Quantum free energy of scalar vibrations on the edge-decorated diamond lattice at T = 1/4

The infinite edge-decorated diamond lattice has sites A to F in each cell (r₁,r₂,r₃). The bonds are A–B, A–F(0,0,−1), B–C, B–D, B–E(−1,0,0), C–F(0,−1,0), D–F, E–F and their translates, where a bare letter means cell 0. Each site has one displacement u, with mass 1 and a pinning energy (1/2)u². Bonds have energy ½κ(u − u′)², with κ = 1 on every bond. With ħ and Boltzmann's constant 1, bound W, the excess of the quantum over the classical free energy per mode.

Bounds are rounded outwards (lower ones down, upper ones up), and the gaps between them come from the printed numbers.

W is the mean of g = T ln(sinh y/y), y = 2√x, over the eigenvalues x = ω² of D, the matrix of force constants. As a sum of T ln(1 + x/ν²) over Matsubara frequencies ν, g(x) has derivatives of alternating sign. The absolute entries of D map the site weights (1, 2, 1, 1, 1, 2) to (7, 14, 7, 7, 7, 14), at most 7 times as much, so x ≤ 7, and pinning gives x ≥ 1.

Summing the squares in a row of Dᵏ gives the diagonal of D²ᵏ.
At A, C, D and E, D²: 3² + 2×1² = 11; D⁴: 11² + 2×8² + 6×1² = 255; D⁶: 2×54² + 49² + 6×11² + 6×1² = 8965; D⁸: 2×352² + 255² + 6×88² + 6×16² + 18×1² = 360851.
At B and F, D²: 5² + 4×1² = 29; D⁴: 29² + 4×8² + 4×1² = 1101; D⁶: 177² + 4×54² + 4×13² + 12×1² = 43681; D⁸: 1101² + 4×352² + 4×122² + 12×16² + 12×1² = 1770437.

For k = 0, 1, …, the moments mₖ = ⟨xᵏ⟩ begin 1, 11/3, 17, 275/3, 537, 9851/3, 20537, 390275/3. The means of (7 − x)xᵏ begin 10/3, 26/3, 82/3, 314/3, 1426/3, 7346/3. Those of (x − 1)xᵏ begin 8/3, 40/3, 224/3, 1336/3, 8240/3, 51760/3, and with both factors 16/3, 56/3, 232/3, 1112/3.

A Gauss, Radau or Lobatto rule replaces the spectrum by a few weighted nodes with the same moments up to order K, fixing none, one or both ends of x's range as nodes. The others are the roots of a polynomial that is orthogonal under the weight which vanishes at those ends. The rule integrates a Hermite interpolant of g, whose remainder has one sign, so rules with a node at 1 give lower bounds and the others upper bounds.
K = 1: Lobatto gives (5/9) g(1) + (4/9) g(7) ≈ 0.0827 + 0.3258, so W ≥ 0.408.
   Gauss gives g(11/3), so W ≤ 0.449.
K = 2: Radau gives (1/3) g(1) + (2/3) g(5) ≈ 0.04960 + 0.38017, so W ≥ 0.4297.
   Radau gives (25/33) g(13/5) + (8/33) g(7) ≈ 0.25744 + 0.17771, so W ≤ 0.4352.
K = 3: Lobatto gives (1/5) g(1) + (64/105) g(7/2) + (4/21) g(7) ≈ 0.029761 + 0.263378 + 0.139630, so W ≥ 0.43276.
   Gauss, from the roots of 4x² − 33x + 53, gives 0.6181 g((33 − √241)/8) + 0.381905 g((33 + √241)/8) ≈ 0.18177 + 0.25187, so W ≤ 0.43364.
K = 4: Radau, from the roots of x² − 9x + 17, gives (1/9) g(1) + 0.567711 g((9 − √13)/2) + 0.3211777 g((9 + √13)/2) ≈ 0.0165339 + 0.1988175 + 0.2179378, so W ≥ 0.43328.
   Radau, from the roots of x² − 7x + 10, gives (8/15) g(2) + (1/3) g(5) + (2/15) g(7) ≈ 0.145608 + 0.190083 + 0.097741, so W ≤ 0.43344.
K = 5: Lobatto, from the roots of 3x² − 25x + 44, gives (1/11) g(1) + 0.5494121 g((25 − √97)/6) + 0.2763455 g((25 + √97)/6) + (1/12) g(7) ≈ 0.0135277 + 0.1822647 + 0.1764485 + 0.0610881, so W ≥ 0.433329.
   Gauss, from the roots of 3x³ − 34x² + 111x − 104, gives 0.324113 g(1.64737) + 0.383212 g(3.29029) + 0.292675 g(6.39567) ≈ 0.074968 + 0.157629 + 0.200759, so W ≤ 0.433356.
K = 6: Radau, from the roots of x³ − 13x² + 52x − 63, gives (5/69) g(1) + 0.48022 g(2.3004) + 0.18023 g(4.2391) + 0.267084 g(6.46050) ≈ 0.010783 + 0.147458 + 0.090524 + 0.184576, so W ≥ 0.433341.
   Radau, from the roots of 6x³ − 63x² + 187x − 158, gives 0.232554 g(1.47463) + 0.4433806 g(2.929416) + 0.2694206 g(6.095954) + (10/183) g(7) ≈ 0.0488589 + 0.1660845 + 0.1783456 + 0.0400578, so W ≤ 0.433347.

Gaps are relative to the last row's midpoint, W ≈ 0.433.
K | W ≥ | W ≤ | gap/W
6 | 0.4333411 | 0.4333468 | 0.0013%
7 | 0.4333445 | 0.4333456 | 0.00025%
8 | 0.43334514 | 0.43334534 | 4.6×10⁻⁵%
These rules and 16 exact moments took 0.2 s. The Wigner–Kirkwood series begins 11/18 − 17/45 + 880/1701 − 1432/1575 ≈ −0.1585, with growing terms from the second on. Over a range of T, K = 8 gives:
T | W ≥ | W ≤
1 | 0.147330 | 0.147331
1/2 | 0.269707 | 0.269708
1/4 | 0.433345 | 0.433346
1/8 | 0.593062 | 0.593066
1/16 | 0.715950 | 0.715959

The derivatives of √x and ln x alternate too, so the K = 8 rules put the zero-point energy per mode at 0.925479 ≤ ⟨ω⟩/2 ≤ 0.925493. Applied to T ln(2 sinh y), which includes the classical T ln(ω/T), they give the whole free energy per mode, 0.924887 ≤ f ≤ 0.924909.